Gap at charge neutrality of a Dirac cone in a centred rectangular superlattice with plane group cm

In the infinite plane, H = σ·p + U + mσz with p = −i∇ and

U = 0.3 C₁
m = 0.1 − 0.2 C₂
C₁ = cos x cos y
C₂ = sin 2y

The coordinates are the phases of the reciprocal basis vectors b₁ and b₂, the second anticlockwise of the first, and energies are in units of ħ|b₁| times the cone's velocity. Reciprocal vectors G = (h, j) have integer entries with h + j even, and |G|² = h² + 0.5j². Number the bands in order as …, −1, 1, …, continuing from the bare cones. Bound Δ = min E₁(k) − max E₋₁(k). Γ is the point k = 0.

Bounds, including those on ‖W‖ and |k| below, are rounded outwards (lower ones down, upper ones up). Percentages and bounds on Δ come from the printed numbers.

Subdivision bounds the two entries of W = U + mσz: −0.34 ≤ 0.1 + 0.3 C₁ − 0.2 C₂ ≤ 0.54 and −0.54 ≤ −0.1 + 0.3 C₁ + 0.2 C₂ ≤ 0.34. So ‖W‖ ≤ 0.54.

H has no lowest level, so a truncated matrix A gives no bound by itself. In the window |E| < 0.75, and for |k| ≤ 0.750, an omitted wave keeps a margin d = |G| − 0.750 − 0.54 − 0.75. If every d is positive, the omitted block of H − E has an inverse between ±1/d, even while W is being switched on. So by the Schur complement, with N states kept, bands −1 and 1 lie between levels N/2 and N/2 + 1 of A − R and the same levels of A + R, where R = Σ W|p⟩⟨p|W/d over the omitted states. A bound counts only if it falls inside the window. Where a coarse search puts the edges:

states | least d | E₋₁ at (0, 0), in A | certified | E₁ at (0, 0), in A | certified
18 | (√5.5 − 0.750) − 1.29 ≈ 0.31 | −0.0951 | [−0.0959, −0.0942] | 0.0951 | [0.0942, 0.0959]
46 | (√12 − 0.750) − 1.29 ≈ 1.42 | −0.09507 | [−0.09508, −0.09507] | 0.09507 | [0.09507, 0.09508]

The lattice's symmetries, with the spin turned to match and time reversed for each reflection, leave 1/2 of the zone, a quadrilateral with corners (3/4, 0), (1/4, 1), (−1/4, 1) and (−3/4, 0).

k | bare cones | E₋₁ | E₁
(0, 0) | 0, 0 | [−0.096, −0.095] | [0.095, 0.096]
(1/2, 1/2) | −0.61, 0.61 | [−0.590, −0.589] | [0.589, 0.590]
(0, 1) | −0.71, 0.71 | [−0.598, −0.597] | [0.597, 0.598]
(3/4, 0) | −0.75, 0.75 | [−0.650, −0.648] | [0.627, 0.629]
(1/4, 1) | −0.75, 0.75 | [−0.629, −0.627] | [0.648, 0.650]

A is affine in k. On a triangle, the top Ritz value of A + R in the centre's states up to band −1 is convex, and so greatest at a corner. Six triangles give E₋₁ ≤ −0.026:

corners | top Ritz value there
(−3/8, 0), (−1/2, 1/2), (−3/4, 0) | −0.371, −0.549, −0.601
(−1/8, 1/2), (−1/4, 1), (−1/2, 1/2) | −0.360, −0.637, −0.552
(0, 0), (−1/2, 1/2), (−3/8, 0) | −0.027, −0.572, −0.356
(0, 0), (−1/8, 1/2), (−1/2, 1/2) | −0.026, −0.344, −0.573
(3/4, 0), (−1/4, 1), (0, 0) | −0.429, −0.371, −0.029
(3/4, 0), (1/4, 1), (−1/4, 1) | −0.353, −0.611, −0.426

For E₁, add to A − R a large multiple of the projector on the centre's states up to band −1. By its rank, the least eigenvalue is still at most the level that bounds E₁. That is concave, and so least at a corner. Six triangles give E₁ ≥ 0.026:

corners | least eigenvalue there
(−3/8, 0), (−1/2, 1/2), (−3/4, 0) | 0.372, 0.551, 0.622
(−1/8, 1/2), (−1/4, 1), (−1/2, 1/2) | 0.360, 0.607, 0.548
(0, 0), (−1/2, 1/2), (−3/8, 0) | 0.027, 0.572, 0.356
(0, 0), (−1/8, 1/2), (−1/2, 1/2) | 0.026, 0.344, 0.572
(3/4, 0), (−1/4, 1), (0, 0) | 0.406, 0.365, 0.029
(3/4, 0), (1/4, 1), (−1/4, 1) | 0.332, 0.641, 0.417

Conversely, E₋₁ ≥ −0.0950719 at Γ and E₁ ≤ 0.0950719 there too, so Δ ≤ 0.1901438. The slack is the distance to that, as a share of its size. Now bisect the worst cell repeatedly, each half keeping its parent's bound if that is better.

triangles | max E₋₁ ≤ | min E₁ ≥ | Δ ≥ | slack | time
6 + 6 | −0.026 | 0.026 | 0.052 | 73% | 82 ms
24 + 24 | −0.070 | 0.070 | 0.140 | 26% | 0.4 s
100 + 100 | −0.0950706 | 0.0950706 | 0.1901412 | 0.0014% | 1.5 s

So 0.1901412 ≤ Δ ≤ 0.1901438. Discarding the cells whose bounds rule them out puts the maximum within 0.00085 of Γ and the minimum within 0.00085 of Γ, up to symmetry.